A moment bootstrap for the spinless t–V model on the square lattice at n = 1/2

Spinless fermions move on an infinite two-dimensional lattice. The bond vectors, in the lattice basis, are (1,0), (0,1). Each site has four bonds.

  H = Σ_bonds [−t T_ij + V q_i q_j],

with T_ij = c†_i c_j + h.c. and q_i = n_i − ½. Here t = 1 and V = −0.5. There are n = 1/2 fermions per site, and e is the ground-state energy per site. Which families of operators raise the lower bound on e most?

Bounds on e are rounded outwards (lower ones down, upper ones up), and a tiny safety margin can shift even round values. Gaps and percentages come from the rounded bounds.

For any operators O_a, the matrix ⟨O_a† O_b⟩ is positive semidefinite. The expectation values (moments) of a ground state averaged over the symmetries of H, particle–hole included, obey this. So the least energy of all symmetric moments that do, and that have the given density, is a lower bound, which a sum of squares certifies. Sites are named by position, so 10 is the site at (1,0). The equation of motion
  [c(11), H] = −[c(01) + c(10) + c(12) + c(21)] − 0.5 [q(01) + q(10) + q(12) + q(21)] c(11)
suggests which O to try.

Positive density matrices on single bonds, kept throughout, give e ≥ −1.7501. At that optimum the amplitudes g = ⟨c†_i c_j⟩ around a site have Σg² = 4 × 0.500² ≈ 1.000, above Pauli's limit ⟨n⟩(1 − ⟨n⟩) = 0.500 × 0.500 ≈ 0.250. Operators are taken from windows: those of radius 0 to 4, counted in bonds, around the sites 00 01 10 hold 3, 10, 21, 36 and 55 sites. Taking as O every c_i and c†_i in the largest window gives −0.8721. With windows of radius 0, 1, 2, 3 and 4 this bound is −1.3107, −0.9195, −0.8902, −0.8784 and −0.8721.

Upper bounds come from trial states. Uncorrelated sites, filled at random, have energy 0. A Hartree–Fock state with about equal densities on all sites gives e ≤ −0.7694. Separate strips holding 9/10 of the bonds, in matrix-product states of bond dimension 50, give e ≤ −0.7175. A gap is the distance from a lower bound to −0.7694, relative to the energy 0.7694 gained over the uncorrelated sites.

Each round now tries every remaining family and keeps the best. One-site operators fill the window of radius 4, and the others that of radius 3, which has 56 bonds. Here a pair i, j is a bond; a triple i, j, k is any three connected sites; l is two bonds from i. Adjoints are included. The 7-site ρ is the density matrix of the sites 00 01 02 10 11 12 21. A ground state also has ⟨[H, O]⟩ = 0, which is tried for number-conserving O of low degree whose equation needs no new moments. Trials above a size limit were skipped. Each entry is the rise of the rounded lower bound, in percent of the distance 0.1027 from −0.8721 to the upper bound, and 0 stands for anything under 0.05.
family | new moments at first | round 1 | round 2 | round 3 | round 4
{n_i, c†_i c_j} | 128 | 0 | 3.9 | 0 | 0.3
c_i c_j | 49 | 0 | 0 | 0 | 0
q_i c_j | 116 | 56.6 | kept | kept | kept
c_i c_j c_k | 132 | 0 | 0 | 0 | 0
c†_i c_l | 253 | 0 | 0 | 0 | 0
c_i c_l | 128 | 0 | 0 | 0 | 0
q_i c_l | 274 | 0 | not tried | not tried | not tried
7-site ρ | 309 | 34.2 | 7.4 | kept | kept
⟨[H, O]⟩ = 0 | 0 | no equations | no equations | 0.2 | kept
Once q_i c_j is in, the gain from {n_i, c†_i c_j} grows from 0% to 3.9%. Most of what 7-site ρ offered in round 1 is also supplied by q_i c_j. Most of what {n_i, c†_i c_j} offered in round 2 is also supplied by 7-site ρ.

In the ladder each row adds to those above it. The last columns are some uncertified means at one optimum. Sums and limits use their unrounded values.
added | moments | largest matrix | seconds for this solve alone | lower bound | gap | T_ij | q_i q_j | Σg² | Pauli's limit
bonds only | 2 | 2 | <0.1 | −1.7501 | 127% | 1.000 | −0.250 | 1.000 | 0.250
c_i | 16 | 55 | <0.1 | −0.8721 | 13% | 0.415 | 0.043 | 0.172 | 0.250
q_i c_j | 132 | 167 | 0.6 | −0.8140 | 5.8% | 0.404 | 0.006 | 0.163 | 0.250
7-site ρ | 429 | 167 | 1 | −0.8064 | 4.8% | 0.406 | −0.006 | 0.165 | 0.250
⟨[H, O]⟩ = 0 | 429 | 167 | 1 | −0.8062 | 4.8% | 0.406 | −0.006 | 0.165 | 0.250
{n_i, c†_i c_j} | 545 | 168 | 2 | −0.8059 | 4.7% | 0.406 | −0.006 | 0.165 | 0.250
all the others at once | 1546 | 362 | 31 | −0.7992 | 3.9% | 0.409 | −0.019 | 0.167 | 0.250

From the bound −0.8059 after round 4, leaving out c_i costs 0.0958; q_i c_j costs 0.0303; 7-site ρ costs 0.0041; ⟨[H, O]⟩ = 0 costs 0.0005; {n_i, c†_i c_j} costs 0.0003.

The gap 0.0298 of the best bound splits among the terms of H by the difference of their uncertified means:
term | coefficient per site | mean in the bound | in the best trial state | part of the gap
T_ij | −2 | 0.40891 | 0.40527 | 0.0073
q_i q_j | −1 | −0.01865 | −0.04106 | 0.0224
These approximate parts add up to 0.0297.

Result: −0.7992 ≤ e ≤ −0.7694, a gap of 3.9%.